Sturmian bounds for LiH₄⁶⁺ as a piece of the body-centred cubic lattice

Nuclei 1–5, of charges 3, 1, 1, 1, 1, are fixed at (0,0,1), (0,2,1), (1,1,0), (2,2,1) and (3,3,2), in units of 0.6/√3. An electron in ℝ³, at distances r₁, …, r₅ from them, has H = −½Δ − 3/r₁ − 1/r₂ − 1/r₃ − 1/r₄ − 1/r₅ in atomic units. We enclose its ground energy E.

Bounds are rounded outwards (lower ones down, upper ones up), and the ratios Mv/v up for E's lower bound and down for its upper one. Gaps and percentages of −E come from the printed bounds.

The point group is C₁, and no two sites are equivalent. The table gives the distances Rᵢⱼ, the potential of the other charges Zⱼ, and ⟨H⟩ (rounded up) in each nucleus's own 1s orbital. Distances, overlaps and matrices are shown rounded, but used unrounded.
site | to 1 | to 2 | to 3 | to 4 | to 5 | Σ Zⱼ/Rᵢⱼ | 1s energy
1 | 0 | 0.693 | 0.6 | 0.980 | 1.51 | 4.79 | −9.08
2 | 0.693 | 0 | 0.6 | 0.693 | 1.15 | 8.31 | −5.37
3 | 0.6 | 0.6 | 0 | 0.6 | 1.2 | 9.17 | −5.48
4 | 0.980 | 0.693 | 0.6 | 0 | 0.6 | 7.84 | −5.26
5 | 1.51 | 1.15 | 1.2 | 0.6 | 0 | 5.36 | −4.45
Site 1 gives E ≤ −9.08, and merging all 7 units of charge gives E ≥ −24.5.

In the inner product of −½Δ + k²/2, k/rᵢ = Σₙ Pᵢₙ/n, where Pᵢₙ projects on the n² Sturmians of shell n about site i (hydrogen orbitals, all with exponent k). So H ≥ −k²/2 exactly when K = Σ ZᵢPᵢₙ/n is at most k (Birman–Schwinger). Past shell N, replacing 1/n by 1/(N+1) raises K and gives a lower bound on E, while replacing it by 0 gives an upper bound. As Σₙ Pᵢₙ = 1, either leaves a finite matrix.

For N = 1, K ≤ 3.5 + ½Σ ZᵢPᵢ₁, and that sum's nonzero eigenvalues are those of Mᵢⱼ = S(Rᵢⱼ)Zⱼ, with the overlap S(R) = (1+kR)e^(−kR). For a positive v, the top one lies between the least and greatest (Mv)ᵢ/vᵢ (Collatz–Wielandt). At k = 5.1, S(0.6) = 0.190, S(0.693) = 0.132, S(0.980) = 0.041, S(1.15) = 0.020, S(1.2) = 0.016 and S(1.51) = 0.0039. Here are M and a v:
M | 1 | 2 | 3 | 4 | 5 | v | Mv/v
1 | 3 | 0.132 | 0.190 | 0.041 | 0.004 | 2 | 3.184
2 | 0.397 | 1 | 0.190 | 0.132 | 0.020 | 1 | 2.137
3 | 0.571 | 0.190 | 1 | 0.190 | 0.016 | 1 | 2.539
4 | 0.122 | 0.132 | 0.190 | 1 | 0.190 | 1 | 1.757
5 | 0.012 | 0.020 | 0.016 | 0.190 | 1 | 1 | 1.250
So K ≤ 3.5 + 3.184/2 ≤ 5.1, and E ≥ −13.005.
For the upper bound, K ≥ Σ ZᵢPᵢ₁. At k = 3.4, S(0.6) = 0.395, S(0.693) = 0.318, S(0.980) = 0.155, S(1.15) = 0.099, S(1.2) = 0.086 and S(1.51) = 0.036. Here are M and a v:
M | 1 | 2 | 3 | 4 | 5 | v | Mv/v
1 | 3 | 0.318 | 0.395 | 0.155 | 0.036 | 6 | 3.408
2 | 0.955 | 1 | 0.395 | 0.318 | 0.099 | 3 | 3.516
3 | 1.186 | 0.395 | 1 | 0.395 | 0.086 | 3 | 4.030
4 | 0.464 | 0.318 | 0.395 | 1 | 0.395 | 2 | 3.463
5 | 0.108 | 0.099 | 0.086 | 0.395 | 1 | 0 | –
So K reaches 3.408 ≥ 3.4, and E ≤ −5.78.

More shells, with k tuned, give these bounds in interval arithmetic.
N | functions | tail 7/(N+1) | lower | upper | gap/(−E) | time
1 | 5 | 7/2 | −12.8 | −5.9 | 72% | 30 ms
2 | 25 | 7/3 | −10.5 | −8.0 | 26% | 20 ms
3 | 70 | 7/4 | −9.93 | −8.90 | 11% | 20 ms
4 | 150 | 7/5 | −9.75 | −9.24 | 5.3% | 40 ms
6 | 455 | 1 | −9.64 | −9.47 | 1.8% | 0.2 s
8 | 1020 | 7/9 | −9.611 | −9.534 | 0.81% | 1.1 s
10 | 1925 | 7/11 | −9.599 | −9.555 | 0.46% | 5.7 s
From N = 6 to 10 the gap falls like N^−2.6. The upper bound passes site 1's −9.08 by N = 4. An uncertified Ritz calculation in 260 Gaussians gives −9.582.

A cut only misprices the weight beyond it. Here, uncertified, are the N = 10 trial state's weights ⟨Pᵢₙ⟩ in percent, the Gaussians' ⟨1/rᵢ⟩ = −∂E/∂Zᵢ, and the same derivative of the N = 2 lower bound.
site | n=1 | 2 | 3 | 4 | 5 | 6 | n>6 | ⟨1/rᵢ⟩ | at N=2
1 | 76.5 | 19.0 | 3.8 | 0.4 | 0.1 | 0.1 | 0.1 | 2.87 | 3.68
2 | 20.8 | 43.5 | 22.8 | 4.7 | 2.8 | 1.5 | 3.9 | 1.70 | 1.80
3 | 30.4 | 45.3 | 14.6 | 3.7 | 1.8 | 1.2 | 3.0 | 1.93 | 2.01
4 | 8.9 | 27.5 | 34.0 | 14.0 | 5.3 | 2.9 | 7.4 | 1.28 | 1.49
5 | 0.6 | 4.9 | 17.8 | 29.0 | 20.4 | 8.4 | 18.9 | 0.764 | 1.30
So ⟨−½Δ⟩ ≈ −9.582 + 3×2.87 + 1.70 + 1.93 + 1.28 + 0.764 ≈ 4.7. Cutting only some sites from 6 shells to 2 drops the lower bound from −9.640 to −10.02 for {5} (4.0% of −E), −9.796 for {4} (1.6%), −9.718 for {2} (0.82%), −9.701 for {3} (0.64%) and −9.651 for {1} (0.12%).

Taking one nucleus away, with the others fixed, releases its repulsion less the rise in E:
removed | N | new E | repulsion lost | net energy released
1 | 10 | [−4.2122, −4.2095] | [14.378, 14.379] | [8.988, 9.037]
2 | 10 | [−8.001, −7.955] | [8.310, 8.311] | [6.666, 6.757]
3 | 8 | [−7.810, −7.728] | [9.166, 9.167] | [7.29, 7.43]
4 | 8 | [−8.395, −8.323] | [7.838, 7.839] | [6.56, 6.68]
5 | 8 | [−8.848, −8.806] | [5.357, 5.358] | [4.564, 4.651]
Losing nucleus 1 provably releases most among these.